A particle in a floor plan of 14 rectangles

· A · · ·
B C D · ·
E F G · ·
H I J K ·
L · · M N

The columns are 1, 2, 2, 3 and 4 wide, and the rows, from the top, 2, 4, 2, 1 and 2 high. Bound the lowest eigenvalue λ of the continuum −∇² in the lettered region, with ψ = 0 on its walls. Which shared edges matter most to the lower bound?

Bounds are rounded outwards (lower ones down, upper ones up). Gaps and losses come from the printed bounds.

Enlarging the region lowers λ, so the enclosing 12×11 box gives λ ≥ π²(1/144 + 1/121) ≥ 0.1501. Rounding it into a disc of the same area 58 also lowers it (Faber–Krahn), so λ ≥ 2.4048²π/58 ≥ 0.3132. Along a wall-to-wall chord of length ℓ, the kinetic energy is at least π²/ℓ² per unit probability. Summed over the axis-parallel chords through a point, 1/ℓ² is 1/81 + 1/64 = 145/5184 in H and I; 1/64 + 1/49 = 113/3136 in J; 1/81 + 1/25 = 106/2025 in B, C, E and F; 1/49 + 1/25 = 74/1225 in D and G; 1/64 + 1/9 = 73/576 in K; 1/49 + 1/9 = 58/441 in M; and no less in A, L and N. So λ ≥ 145π²/5184 ≥ 0.2760.

The inscribed 5×7 rectangle BCDEFGHIJ gives λ ≤ 74π²/1225 ≤ 0.5963. A better trial state mixes the normalized ground states of two rectangles, each extended by zero: u₁ on BCDEFGHIJ (5×7, level 0.5963) and u₂ on ACFI (2×9, level 2.590). Where they overlap, (∫uᵢuⱼ, ∫∇uᵢ·∇uⱼ) is (0.673, 0.349) for u₁u₂. These are rounded to the safe side, and ψ = 100u₁ + 3u₂ has ∫ψ² ≥ 10412.8 and ∫|∇ψ|² ≤ 6195.71, so λ ≤ 0.5951.

Hersch's method gives each shared edge its own number p, and adds p∫ψ² over that edge to the energy on one side and −p∫ψ² on the other, which changes nothing in total. Each rectangle then separates into intervals with these Robin coefficients at their ends (∞ at walls), and λ is at least the lowest rectangle's level. The table gives each interval's two coefficients and its ground state, with rounded constants and coordinates measured within the rectangle, and adds up the exact levels, each rounded down.

rectangle | x ends: ground state | y ends: ground state | level ≥
A | (∞, ∞): sin(πx/2) | (−1.38, ∞): sinh(1.37(2−y)) | 2.4674 − 1.8728 = 0.5946
B | (∞, −0.88): sin(0.593x) | (0.18, ∞): sin(0.482(4−y)) | 0.3514 + 0.2323 = 0.5837
C | (0.88, 0.24): cos(0.646x − 0.94) | (0.11, 1.38): sin(0.392(4−y) + 0.28) | 0.4178 + 0.1536 = 0.5714
D | (−0.24, ∞): sin(0.593(2−x)) | (0.15, ∞): sin(0.470(4−y)) | 0.3518 + 0.2208 = 0.5726
E | (∞, −0.84): sin(0.682x) | (0.85, −0.18): sin(0.353y + 0.39) | 0.4649 + 0.1244 = 0.5893
F | (0.84, 0.18): cos(0.613x − 0.94) | (0.93, −0.11): sin(0.442y + 0.44) | 0.3757 + 0.1950 = 0.5707
G | (−0.18, ∞): sin(0.650(2−x)) | (0.86, −0.15): sin(0.389y + 0.42) | 0.4230 + 0.1513 = 0.5743
H | (∞, −0.71): sin(0.906x) | (3.04, −0.85): sinh(0.479y + 0.16) | 0.8212 − 0.2292 = 0.5920
I | (0.71, 0.23): cos(0.610x − 0.86) | (∞, −0.93): sin(0.455y) | 0.3726 + 0.2070 = 0.5796
J | (−0.23, 1.72): sin(0.414(2−x) + 0.24) | (∞, −0.86): sin(0.639y) | 0.1711 + 0.4084 = 0.5795
K | (−1.72, ∞): sinh(1.72(3−x)) | (0.6, ∞): sin(1.88(1−y)) | −2.9581 + 3.5335 = 0.5754
L | (∞, ∞): sin(πx) | (∞, −3.04): sinh(3.04y) | 9.8696 − 9.2415 = 0.6281
M | (∞, 1.37): sin(0.860x) | (∞, −0.6): sinh(0.395y) | 0.7401 − 0.1562 = 0.5839
N | (−1.37, ∞): sinh(1.37(4−x)) | (∞, ∞): sin(πy/2) | −1.8768 + 2.4674 = 0.5906

Hence λ ≥ 0.5707, set by F. Subdividing tightens this. Each row below uses the optimal p on its grid for the lower bound, and Rayleigh–Ritz with piecewise biquadratic functions for the upper one. Graded parts grow as 1:3:5:… from both ends.

parts per side | numbers p | functions | lower | upper | gap/upper | time
1 | 17 | 35 | 0.5727 | 0.5860 | 2.3% | 7 ms
2 equal | 90 | 181 | 0.5748 | 0.5827 | 1.4% | 20 ms
4 equal | 404 | 809 | 0.5776 | 0.5817 | 0.70% | 50 ms
8 equal | 1704 | 3409 | 0.5794 | 0.5814 | 0.34% | 0.2 s
8 graded | 1704 | 3409 | 0.58033 | 0.58112 | 0.14% | 0.2 s
16 graded | 6992 | 13985 | 0.58084 | 0.58108 | 0.041% | 0.9 s

The certificate's 0.5707 closes 96% of the gap between Faber–Krahn's 0.3132 and the upper bound 0.58108.

The undivided rectangles give 0.5727 with optimal p. Here one edge at a time is held at p = 0, a plain Neumann cut, and the others are re-optimized.

edge | size of its best p | λ ≥ | loss
B–C | 0.88 | 0.3952 | 0.1775
C–D | 0.24 | 0.5006 | 0.0721
E–F | 0.85 | 0.5037 | 0.0690
A–C | 1.39 | 0.5069 | 0.0658
F–I | 0.93 | 0.5127 | 0.0600
G–J | 0.86 | 0.5485 | 0.0242
F–G | 0.18 | 0.5603 | 0.0124
C–F | 0.11 | 0.5640 | 0.0087
D–G | 0.15 | 0.5676 | 0.0051
E–H | 0.85 | 0.5703 | 0.0024
H–I | 0.72 | 0.5708 | 0.0019
J–K | 1.72 | 0.5709 | 0.0018
H–L | 3.05 | 0.5715 | 0.0012
B–E | 0.18 | 0.5720 | 0.0007

No other edge costs more than the last row. The largest p, 3.05 at H–L, isn't the most needed: its two rectangles hold <0.1% of the best trial state, and those of B–C hold 47%.